Combining N-representability conditions on a budget: the valence electrons of NaSi⁻ at 6.10 Å

NaSi⁻, with its nuclei 6.10 Å apart along z. We keep 6 electrons in 8 delocalized ROHF/cc-pVTZ orbitals of the triplet, named by their main parts, and freeze the other 20. Filled in the mean field: 1 = s(Si), 2 = s(Na). Half filled: 3 = px(Si), 4 = py(Si). Empty: 5 = pz(Si) − pz(Na), 6 = px(Na), 7 = py(Na), 8 = pz(Si) + pz(Na).

H = Σ h_pq E_pq + ½ Σ (pq|rs)(E_pq E_rs − δ_qr E_ps), where E_pq = a_p†a_q + b_p†b_q, and a and b annihilate up and down electrons. Our bounds are for this finite model, defined by these rounded integrals, with h_pq = h_qp, (pq|rs) = (qp|rs) = (rs|pq) and all others zero. Repulsion integrals under 3 were replaced by their mean field. All energies are in millihartree.
h11 = −1684, h22 = −576, h33 = −1324, h44 = −1324, h55 = −1171, h66 = −436, h77 = −436, h88 = −605, h12 = 13, h15 = 14, h18 = 31, h25 = 210, h28 = −9, h36 = 16, h47 = 16, h58 = −297
(11|11) = 408, (11|22) = 103, (11|33) = 361, (11|44) = 361, (11|55) = 311, (11|66) = 81, (11|77) = 81, (11|88) = 136, (22|22) = 166, (22|33) = 100, (22|44) = 100, (22|55) = 119, (22|66) = 160, (22|77) = 160, (22|88) = 156, (33|33) = 353, (33|44) = 313, (33|55) = 271, (33|66) = 81, (33|77) = 81, (33|88) = 127, (44|44) = 353, (44|55) = 271, (44|66) = 81, (44|77) = 81, (44|88) = 127, (55|55) = 270, (55|66) = 99, (55|77) = 99, (55|88) = 143, (66|66) = 171, (66|77) = 151, (66|88) = 143, (77|77) = 171, (77|88) = 143, (88|88) = 160
(12|12) = 4, (13|13) = 78, (14|14) = 78, (15|15) = 64, (18|18) = 13, (25|25) = 27, (26|26) = 34, (27|27) = 34, (28|28) = 31, (34|34) = 20, (35|35) = 16, (38|38) = 3, (45|45) = 16, (48|48) = 3, (56|56) = 4, (57|57) = 4, (58|58) = 43, (67|67) = 10, (68|68) = 9, (78|78) = 9
(11|12) = −6, (11|15) = 4, (11|18) = −10, (11|25) = −66, (11|28) = −4, (11|36) = −6, (11|47) = −6, (11|58) = 98, (22|12) = 3, (22|15) = −9, (22|18) = −3, (22|25) = 15, (22|28) = 10, (22|58) = −17, (33|12) = −5, (33|18) = −8, (33|25) = −57, (33|36) = −5, (33|47) = −4, (33|58) = 81, (44|12) = −5, (44|18) = −8, (44|25) = −57, (44|36) = −4, (44|47) = −5, (44|58) = 81, (55|15) = −3, (55|18) = −8, (55|25) = −47, (55|28) = −5, (55|36) = −3, (55|47) = −3, (55|58) = 69, (66|12) = 3, (66|15) = −7, (66|25) = 21, (66|28) = 8, (66|58) = −22, (77|12) = 3, (77|15) = −7, (77|25) = 21, (77|28) = 8, (77|58) = −22, (88|12) = 3, (88|15) = −10, (88|18) = −5, (88|25) = 4, (88|28) = 9, (88|58) = −6
(12|15) = −16, (12|18) = −7, (13|26) = 3, (14|27) = 3, (15|18) = 28, (15|28) = −5, (23|35) = −4, (24|45) = −4, (25|28) = −9, (25|58) = −31, (26|56) = 9, (26|68) = 3, (27|57) = 9, (27|78) = 3, (35|38) = 7, (45|48) = 7

What is the best lower bound on the energy E of the lowest triplet that we can find, if the conditions that we add to P, Q and G may cost 5000 in all? The variational 2-RDM (two-electron reduced density matrix) lower bound, or bootstrap, is a semidefinite program. Its unknowns are the one- and two-body moments (expectation values), and it minimizes ⟨H⟩ under conditions that the true state meets. The moments that it finds, the minimizer, need not be those of any state. They can be taken real, and averaged over spin rotations and the changes of orbitals' signs that leave H unchanged. For an open shell, averaging over rotations makes the program smaller but the bound weaker. We start with the sum rules ⟨N⟩ = 6, ⟨E_pq N⟩ = 6⟨E_pq⟩ and ⟨S²⟩ = 2, and with ⟨O†O⟩ ≥ 0 for every O that removes two electrons (the P condition), adds two (Q) or moves one (G).

For orbital 1, say, α1 = a1†a1, β1 = b1†b1, α1′ = 1 − α1, n1 = E11, m1 = 2 − n1, q1 = n1 − 1, S1 is its spin, and z1, s1 and d1 project on zero, single and double occupation. A configuration lists the number of electrons in each orbital. The upper bound comes from a trial state, here the lowest triplet eigenvector, at −4244.277. Its main configurations, with their weights rounded down, are 22110000 82.0%, 21111000 3.2%, 20110200 3.1%, 20110020 3.1%, 20111001 2.6%, 20110002 1.7%. Numbers are computed in floating point unless they are called proved. Proved bounds are rounded outwards. Unproved energies and gains can be off by 1 in their last digit, as we round them so that they add up. Working uses the printed numbers, an expectation value given without working uses the unrounded moments, and a 0 may be a small number rounded.

P, Q and G give −4264.787, which leaves a gap of 20.510. We show a few of the moments, rounded, in units of 10⁻³. We mostly pick ones that differ a lot from the trial state's, or that a test below depends on.
moment | meaning | trial state | minimizer
n5 | electrons in orbital 5 | 119 | 503
z1 | s(Si) empty | 14 | 31
S1·S3 | spin correlation of s(Si) and px(Si) | 0 | 12
S1·S4 | spin correlation of s(Si) and py(Si) | 0 | 12
S2·S3 | spin correlation of s(Na) and px(Si) | −8 | −120
E52 | an electron from s(Na) to orbital 5 | −1 | 78
E85 | an electron from orbital 5 to orbital 8 | −65 | 67
Against the trial state, the minimizer changes the terms of H that move no electrons by +16.29. Among the others, it saves most on moving an electron from s(Na) to orbital 5 (−18.08), then an electron from orbital 5 to orbital 8 (−11.72), then an electron from s(Na) to orbital 8 (−7.77).

Erdahl's T1 condition is ⟨O†O + OO†⟩ ≥ 0 for any sum O of products of three annihilators. The three-body terms cancel. T2 is like T1, but for products of a creator followed by two annihilators. The negative eigenvalues of the whole T1 matrix, over spin orbitals, add up to −470 in those units, with most weight on products of the orbitals 228 (12%), 158 (10%), 226 (8%) and 227 (8%). Those of T2 add up to −2445, led by 8†28 (3%), 1†12 (3%), 8†38 (3%) and 8†48 (3%).

To find the numbered tests, we scan thousands of simple inequalities at the minimizer, and pick a few that it breaks, favouring short ones with a large estimated gain.

(1) An odd number of electrons in px(Si) leaves a net spin. With Y = q3 and T = 2 S1 − S3, Y + 2Tz is odd, so its square is at least 1, and averaging over rotations gives 3Y² + 4T² ≥ 3.
⟨Y²⟩ = ⟨1 − s3⟩ = 1000 − 936 = 64
⟨T²⟩ = ⟨3 s1 + ¾ s3 − 4 S1·S3⟩ = 3(1) + ¾(936) − 4(12) = 657
⟨3Y² + 4T² − 3⟩ = 3(64) + 4(657) − 3000 = −180, which is impossible. The trial state gives 6.2.

(2) W = S1·S7 − 3 S1·S4 vanishes unless s(Si) has an unpaired electron. If only orbital 7 has one too, W ≥ −¾, and if only 4 has, W ≥ −¾. If both have, W is −½ in the quartet and ½ ± ½√13 in the doublets. So, rounding down, W ≥ −(11/8) s1.
⟨(11/8) s1 + S1·S7 − 3 S1·S4⟩ = (11/8)(1) + 0 − 3(12) ≈ −35, which is impossible. The trial state gives 0.6.

(3) An odd number of electrons in py(Si) leaves a net spin. With Y = q4 and T = 2 S1 − S4, Y + 2Tz is odd, so 3Y² + 4T² ≥ 3.
⟨Y²⟩ = ⟨1 − s4⟩ = 1000 − 936 = 64
⟨T²⟩ = ⟨3 s1 + ¾ s4 − 4 S1·S4⟩ = 3(1) + ¾(936) − 4(12) = 657
⟨3Y² + 4T² − 3⟩ = 3(64) + 4(657) − 3000 = −180, which is impossible. The trial state gives 6.2.

(4) W = S1·S2 − 3 S1·S4 vanishes unless s(Si) has an unpaired electron. If only orbital 2 has one too, W ≥ −¾, and if only 4 has, W ≥ −¾. If both have, W is −½ in the quartet and ½ ± ½√13 in the doublets. So, rounding down, W ≥ −(11/8) s1.
⟨(11/8) s1 + S1·S2 − 3 S1·S4⟩ = (11/8)(1) + (−6) − 3(12) ≈ −41, which is impossible. The trial state gives 0.6.

T2′ extends T2 by letting each of its two squares add its own single annihilators, on any of the same orbitals, to O. Braces limit O to some orbitals. Three sets in braces give the orbitals for each of O's three factors. Doublet or quartet limits O to that spin. We can ask that a few orbitals have a positive reduced density matrix, with only the electron numbers and spins that the other orbitals can complete. Its higher moments are new unknowns, shared with any other condition on those orbitals. Three-positivity is ⟨O†O⟩ ≥ 0 for every O with terms of degree one and three, with the three-body moments as new unknowns.
A condition's cost is its number of Lagrange multipliers: one for an equation or inequality, and r(r + 1)/2 for each spin block with r rows, which makes 6304 for P, Q and G. Its least eigenvalue is that of its matrix at the current minimizer, in the moments' units, with a row for each distinct product of operators. Its gain is the rise in the bound when we add it and solve again. A density matrix has a row for each allowed state. Higher moments are chosen to make the least eigenvalue as large as possible, even where kept conditions share them.
These are the candidates, each tried on its own. Some come from the tests. The others are of types drawn at random, with any orbitals picked from many choices for a large estimated gain, at this minimizer or at the one with another candidate added.
condition | cost | least eigenvalue | gain
(a) density matrix of {1,4,7} | 104 | −1.5 | 1.498
(b) (4) for every choice of orbitals | 336 | – | 2.337
(c) T1 on {1}{2,3,4,5}{2,3,4,5,8} | 355 | −16 | 2.044
(d) T2′ on {1,5,8} | 606 | −9.5 | 0.227
(e) three-positivity on {1,3,4} | 1094 | −8.6 | 2.744
(f) quartet T2 on {2,3,4,5,8} | 1275 | −21 | 0.497
(g) quartet T1 | 1596 | −5.1 | 0.033
(h) T1 on {1,2,5,6,7,8} | 2695 | −38 | 2.506

Do the gains add? We try some pairs.
conditions | cost | sum of their gains | gain together
(a) and (g) | 1700 | 1.531 | 1.523
(a) and (h) | 2799 | 4.004 | 3.725
(b) and (c) | 691 | 4.381 | 3.744
(b) and (g) | 1932 | 2.370 | 2.337
(c) and (e) | 1449 | 4.788 | 3.750
(c) and (g) | 1951 | 2.077 | 2.044
(d) and (e) | 1700 | 2.971 | 2.883
(d) and (g) | 2202 | 0.260 | 0.269
(e) and (g) | 2690 | 2.777 | 2.774
(e) and (h) | 3789 | 5.250 | 4.844
(f) and (g) | 2871 | 0.530 | 0.514
(f) and (h) | 3970 | 3.003 | 2.874
Of these pairs, (c) and (e) overlap most, by 1.038. (d) and (g) help each other most, by 0.009.

These are all the combinations that fit the budget and leave no room for another candidate.
conditions | cost | sum of their gains | gain together
(a), (b), (c), (d), (e) and (f) | 3770 | 9.347 | 4.531
(a), (b), (c), (d), (e) and (g) | 4091 | 8.883 | 4.038
(a), (b), (c), (d), (f) and (g) | 4272 | 6.636 | 4.518
(a), (b), (c), (d) and (h) | 4096 | 8.612 | 5.844
(a), (b), (c), (e), (f) and (g) | 4760 | 9.153 | 4.367
(a), (b), (c), (e) and (h) | 4584 | 11.129 | 5.646
(a), (b), (c), (f) and (h) | 4765 | 8.882 | 6.018
(a), (b), (d), (e) and (h) | 4835 | 9.312 | 5.158
(a), (b), (g) and (h) | 4731 | 6.374 | 4.397
(a), (c), (d), (e) and (h) | 4854 | 9.019 | 5.856
(a), (c), (g) and (h) | 4750 | 6.081 | 4.898
(a), (d), (e), (f) and (g) | 4675 | 4.999 | 3.443
(a), (d), (f) and (h) | 4680 | 4.728 | 4.475
(b), (c), (g) and (h) | 4982 | 6.920 | 5.480
(b), (d), (e), (f) and (g) | 4907 | 5.838 | 3.440
(b), (d), (f) and (h) | 4912 | 5.567 | 4.879
(c), (d), (e), (f) and (g) | 4926 | 5.545 | 4.444
(c), (d), (f) and (h) | 4931 | 5.274 | 4.678
(d), (g) and (h) | 4897 | 2.766 | 2.970
We keep (a), (b), (c), (f) and (h). Adding up the separate gains would have chosen (a), (b), (c), (e) and (h), and lost 0.372.

The gap is now 14.492. What is still wrong with the minimizer? The unit is now 10⁻⁴.
moment | meaning | trial state | minimizer
m2 | holes in s(Na) | 2936 | 6012
n5 | electrons in orbital 5 | 1189 | 4545
q4n5 | excess electrons in py(Si) times electrons in orbital 5 | −1 | −1190
E52 | an electron from s(Na) to orbital 5 | −10 | 576
E31E62 | electrons from s(Si) to px(Si) and from s(Na) to px(Na) | −108 | −1466
Against the trial state, the minimizer changes the terms of H that move no electrons by +10.92. Among the others, it saves most on moving an electron from s(Na) to orbital 5 (−19.33), then an electron from orbital 5 to orbital 8 (−7.67).

The negative eigenvalues of T1 add up to −1574, led by 445 (14%), 133 (9%), 345 (9%) and 335 (7%). Those of T2 add up to −15469, led by 1†12 (3%), 6†55 (2%), 7†55 (2%) and 7†58 (2%).

(5) This tests the amplitude for moving two electrons from s(Si) and s(Na) to px(Si) and px(Na) with the T2 operators u = b1†a1b3, v = a6†a1a2 and w = b6†a1b2, writing (u,v) for ⟨u†v + vu†⟩.
(u,u) = ⟨α1β1′β3 + α1′β1β3′⟩ = ⟨½ m1 − z1 − ⅔ S1·S3⟩ = ½(312) − 150 − ⅔(6) = 2
(v,v) = ⟨α1α2α6′ + α1′α2′α6⟩ = ⟨1 − ½ m1 − ½ m2 − ½ n6 + ¼ m1m2 + ¼ m1n6 + ¼ m2n6 + ⅓ S1·S2 − ⅓ S1·S6 − ⅓ S2·S6⟩ = 10000 − ½(312) − ½(6012) − ½(889) + ¼(497) + ¼(207) + ¼(1723) + ⅓(3) − ⅓(5) − ⅓(−1) ≈ 7000
(w,w) = ⟨α1β2β6′ + α1′β2′β6⟩ = ⟨1 − ½ m1 − ½ m2 − ½ n6 + ¼ m1m2 + ¼ m1n6 + ¼ m2n6 − ⅓ S1·S2 + ⅓ S1·S6 − ⅓ S2·S6⟩ = 10000 − ½(312) − ½(6012) − ½(889) + ¼(497) + ¼(207) + ¼(1723) − ⅓(3) + ⅓(5) − ⅓(−1) ≈ 7001
(u,v) = ⟨a6†b3†b1a2⟩ = ⟨⅓ E31E62 + ⅙ E61E32⟩ = ⅓(−1466) + ⅙(878) ≈ −342
(u,w) = ⟨b3†b6†b2b1⟩ = ⟨⅙ E31E62 − ⅙ E61E32⟩ = ⅙(−1466) − ⅙(878) ≈ −391
(v,w) = ⟨a2†b6†b2a6⟩ = ⟨−⅔ S2·S6⟩ = −⅔(−1) ≈ 0.7
For O = 20u + v + w, (O,O) = 400(2) + 7000 + 7001 + 40(−342) + 40(−391) + 2(0.7) ≈ −14518, which is impossible. The trial state gives 15689.

(6) X = q3 + q4 + n5 − m1, the electrons in s(Si), px(Si), py(Si) and orbital 5 less 4, takes integer values, so X² ≥ X.
⟨X⟩ = ⟨q3 + q4 + n5 − m1⟩ = −526 + (−545) + 4545 − 312 = 3162
⟨X²⟩ = ⟨2 + m1 + n5 + 2 z1 − s3 − s4 + 2 d5 − 2 m1q3 − 2 m1q4 − 2 m1n5 + 2 q3q4 + 2 q3n5 + 2 q4n5⟩ = 20000 + 312 + 4545 + 2(150) − 9343 − 9414 + 2(384) − 2(127) − 2(27) − 2(424) + 2(542) + 2(−1050) + 2(−1190) = 2616
⟨½X(X − 1)⟩ = ½(2616) − ½(3162) = −273, which is impossible. The trial state gives 219.

Leaving out each addition in turn would lose 0.126, 0.742, 1.217, 0.398 and 1.676. For comparison, P, Q and G would leave 15.953 with all of T1 at a cost of 15792, or 13.456 with all of T2′ at a cost of 164856.

For the member of the multiplet with Sz = S, which S₊ annihilates, instead of the average over rotations, P, Q and G alone would cost 18200 and leave an energy gap of 11.507.

For the conditions that we kept, the Lagrange multipliers write H as a constant plus terms with nonnegative expectation values (a sum-of-squares certificate, too long to print). Rounding them and the trial state, checking in exact arithmetic and rounding the result outwards proves −4258.769 ≤ E ≤ −4244.276.
Evaluating the certificate in the trial state shows where the remaining gap is, rounded so as to add up: 1.499 in P, 0.205 in Q, 11.016 in G, 0.021 in the density matrix of {1,4,7}, 0.043 in (4) for every choice of orbitals, 0.173 in T1 on {1}{2,3,4,5}{2,3,4,5,8}, 0.207 in quartet T2 on {2,3,4,5,8} and 1.328 in T1 on {1,2,5,6,7,8}.